Delsarte–Yudin bounds for 123 particles on the sphere S⁴ with the softened repulsion 1/(r² + 0.2)^(3/2)

N = 123 classical particles lie on the unit sphere in ℝ⁵, and r is the chord between two. The energy E sums 1/(r² + 0.2)^(3/2) over all 7503 pairs, and E₀ is its minimum.

Bounds are rounded outwards (lower ones down, upper ones up). Gaps come from the printed bounds, and shares of the gap are rounded so that they add up.

With t = x·y = 1 − r²/2, a pair has f(t) = 1/(2.2 − 2t)^(3/2). The zonal polynomials of S⁴ are P₁ = t, P₂ = (5t² − 1)/4, P₃ = (7t³ − 3t)/4, P₄ = (21t⁴ − 14t² + 1)/8, P₅ = (33t⁵ − 30t³ + 5t)/8, P₆ = (429t⁶ − 495t⁴ + 135t² − 5)/64, … By the addition theorem, each structure factor S_k = 1 + (2/123) Σ_pairs P_k(t) is a sum of squares. For h = Σ c_k P_k,
E = 7564.5 c₀ − 61.5 h(1) + Σ_pairs (f − h) + 61.5 Σ_(k≥1) c_k S_k,
so E₀ ≥ 7564.5 c₀ − 61.5 h(1) if h ≤ f and c₁, c₂, … ≥ 0.

Where should h touch f? The uniform moments are ⟨t^j⟩ = 0, 1/5, 0, 3/35, 0, 1/21, 0, 1/33, 0, … If S₁ to S_m vanished, a particle's 122 partners would have Σ t^j = 123⟨t^j⟩ − 1 = −1, 118/5, −1, 334/35, −1, 34/7, −1, 30/11, −1, … up to j = m. Rule m, the Gauss or Radau quadrature for these sums, puts w partners at each root t of a polynomial. As f's derivatives are nonnegative, its Hermite interpolant there is an h ≤ f. Each has c_k ≥ 0, and proves E₀ ≥ 61.5 Σ w f. The last column is the rule's own 1 + Σ w P_(m+1)(t), which no real configuration can make negative. All entries are calculated from the unrounded t and w.
m | polynomial | t (w) | f(t) | lower bound | S_(m+1)
1 | 122t + 1 | −0.008 (122) | 0.3031 | 2273 | −29
2 | (t + 1)(605t − 113) | −1 (20.04), 0.187 (101.96) | 0.1162, 0.4051 | 2683 | −32
3 | 585t² + 20t − 113 | −0.457 (59.77), 0.423 (62.23) | 0.1820, 0.6343 | 3096 | −13
4 | (t + 1)(791t² − 186t − 113) | −1 (5.87), −0.278 (69.17), 0.513 (46.97) | 0.1162, 0.2185, 0.7869 | 3244 | −14
5 | 721t³ + 70t² − 289t − 10 | −0.667 (26.91), −0.034 (63.44), 0.604 (31.65) | 0.1505, 0.2926, 1.013 | 3362.5 | −6.4
6 | (t + 1)(1953t³ − 371t² − 651t + 53) | −1 (2.22), −0.532 (37.04), 0.079 (57.26), 0.643 (25.49) | 0.1162, 0.1696, 0.3429, 1.144 | 3402.3 | −5.7
7 | 1533t⁴ + 420t³ − 882t² − 140t + 53 | −0.787 (12.11), −0.347 (41.58), 0.189 (47.44), 0.671 (20.88) | 0.1364, 0.2031, 0.4063, 1.260 | 3423.72 | −1.5
8 | (t + 1)(1749t⁴ + 204t³ − 954t² − 68t + 53) | −1 (0.71), −0.719 (15.96), −0.290 (41.01), 0.215 (44.33), 0.677 (19.99) | 0.1162, 0.1442, 0.2158, 0.4247, 1.283 | 3426.58 | 2.2
At m = 9, 594t⁵ + 1155t⁴ − 120t³ − 630t² − 50t + 35 has a root outside (−1, 1). Rule 8 has S₁₀ = 6.9, S₁₁ = −1.9, S₁₂ = −1.7, S₁₃ = 1.2, S₁₄ = 2.0.

For an explicit h of degree 5, round the nodes to −0.7, −0.7, 0, 0, 0.6, 0.6 (doubled where h is tangent). Calculated unrounded and shown to 5 decimals, f's divided differences are
order 0: 0.1464, 0.1464, 0.30645, 0.30645, 1, 1
order 1: 0.122, 0.22865, 0.41789, 1.15591, 3
order 2: 0.15235, 0.27035, 1.23003, 3.07348
order 3: 0.16857, 0.73821, 3.07243
order 4: 0.43819, 1.79555
order 5: 1.04413
h = 0.1464 + 0.122(t + 0.7) + 0.15235(t + 0.7)² + 0.16857(t + 0.7)²t + 0.43819(t + 0.7)²t² + 1.04413(t + 0.7)²t²(t − 0.6)
= 0.30645 + 0.41789t + 0.29609t² + 0.41659t³ + 1.27349t⁴ + 1.04413t⁵
= 0.47483 + 0.84503 P₁ + 0.91606 P₂ + 0.78045 P₃ + 0.48514 P₄ + 0.25312 P₅.
Here f − h = (t + 0.7)²t²(t − 0.6)² f⁽⁶⁾(ξ)/720 ≥ 0, h(1) = 3.7546 and E₀ ≥ 3360.

Rule 8 violates S₁₁ ≥ 0. Linear programs go further, with h ≤ f proved in interval arithmetic.
degree | k > 8 held at S_k ≈ 0 | nearest shells t (w) with w ≥ 0.01, uncertified | lower bound | next S_k ≤ −0.002 (k ≤ 26) | seconds
11 | 11 | −0.276 (40.07), 0.219 (43.73), 0.677 (19.89) | 3426.80 | S₁₂ = −3.3 | 0.09
12 | 11, 12 | −0.173 (28.42), 0.236 (40.44), 0.679 (19.56) | 3427.45 | S₁₃ = −1.8 | 0.09
13 | 11, 12, 13 | −0.069 (22.35), 0.253 (36.49), 0.68 (19.31) | 3427.83 | S₁₄ = −0.54 | 0.1
14 | 11, 12, 13, 14 | −0.039 (21.49), 0.258 (35.15), 0.68 (19.26) | 3427.91 | S₁₇ = −0.30 | 0.08
26 | 11, 12, 13, 14, 17, 21 | −0.037 (21.36), 0.259 (35.06), 0.68 (19.25) | 3427.91 | – | 0.2

The best of 1000 numerical descents has, numerically, 63 kinds of site, with t from −0.995 to 0.749. Its verified energy gives 3427.91 ≤ E₀ ≤ 3433.04. Random positions average 3857.2, so the correlation energy (the amount that the upper bound saves) is 424.2. Relative to the correlation energy, the gap is 273% at degree 1, 177% at 2, 79% at 3, 45% at 4, 17% at 5, 7.2% at 6, 2.2% at 7, 1.5% at 8, 1.5% at 11, 1.3% at 12, 1.2% at 13, 1.2% at 14 and 1.2% at 26.

Of the remaining gap of 5.13, Σ (f − h) supplies 45.4% (all shares are uncertified, and from unrounded values). Here the trial's pairs are assigned to the relaxed optimum's nearest shell in t:
r | partners, relaxed | partners, trial | share of gap
0.799 | 19.3 | 19.9 | 38.5%
1.218 | 35.1 | 34.68 | 6.4%
1.440 | 21.4 | 21.53 | 0.3%
1.647 | 23.7 | 16.03 | under 0.1%
1.664 | 7.86 | 15.45 | under 0.1%
1.835 | 9.74 | 8.13 | 0.1%
1.917 | 4.78 | 6.16 | 0.1%
1.990 | 0.24 | 0.11 | under 0.1%
The S_k supply 54.6%, with 10.0% from those that the next table leaves out. Forbidding P_k at degree 26 adds the last column to the relative gap. A 0 means zero within the solvers' tolerance.
k | c_k | relaxed S_k | trial S_k | share of gap | loss
1 | 0.913 | 0 | 5.1×10⁻⁸ | under 0.1% | 498%
2 | 1.08 | 0 | 6.1×10⁻⁵ | 0.1% | 238%
6 | 0.315 | 0 | 0.0089 | 3.4% | 14%
7 | 0.137 | 0 | 0.051 | 8.3% | 4.6%
8 | 0.0360 | 0 | 0.52 | 22.4% | 0.13%
9 | 0 | 3.5 | 3.4 | 0% | 0
10 | 0 | 3.5 | 2.1 | 0% | 0
11 | 0.00866 | 0 | 0.38 | 4.0% | 0.14%
12 | 0.0116 | 0 | 0.46 | 6.4% | 0.26%

No slack term can exceed the gap, so a ground state has every r ≥ 0.09 (by interval bounds on the last f − h; the trial's least is 0.708) and S₁ ≤ 5.13/(61.5c₁) ≤ 0.092, or |Σx| ≤ 3.4.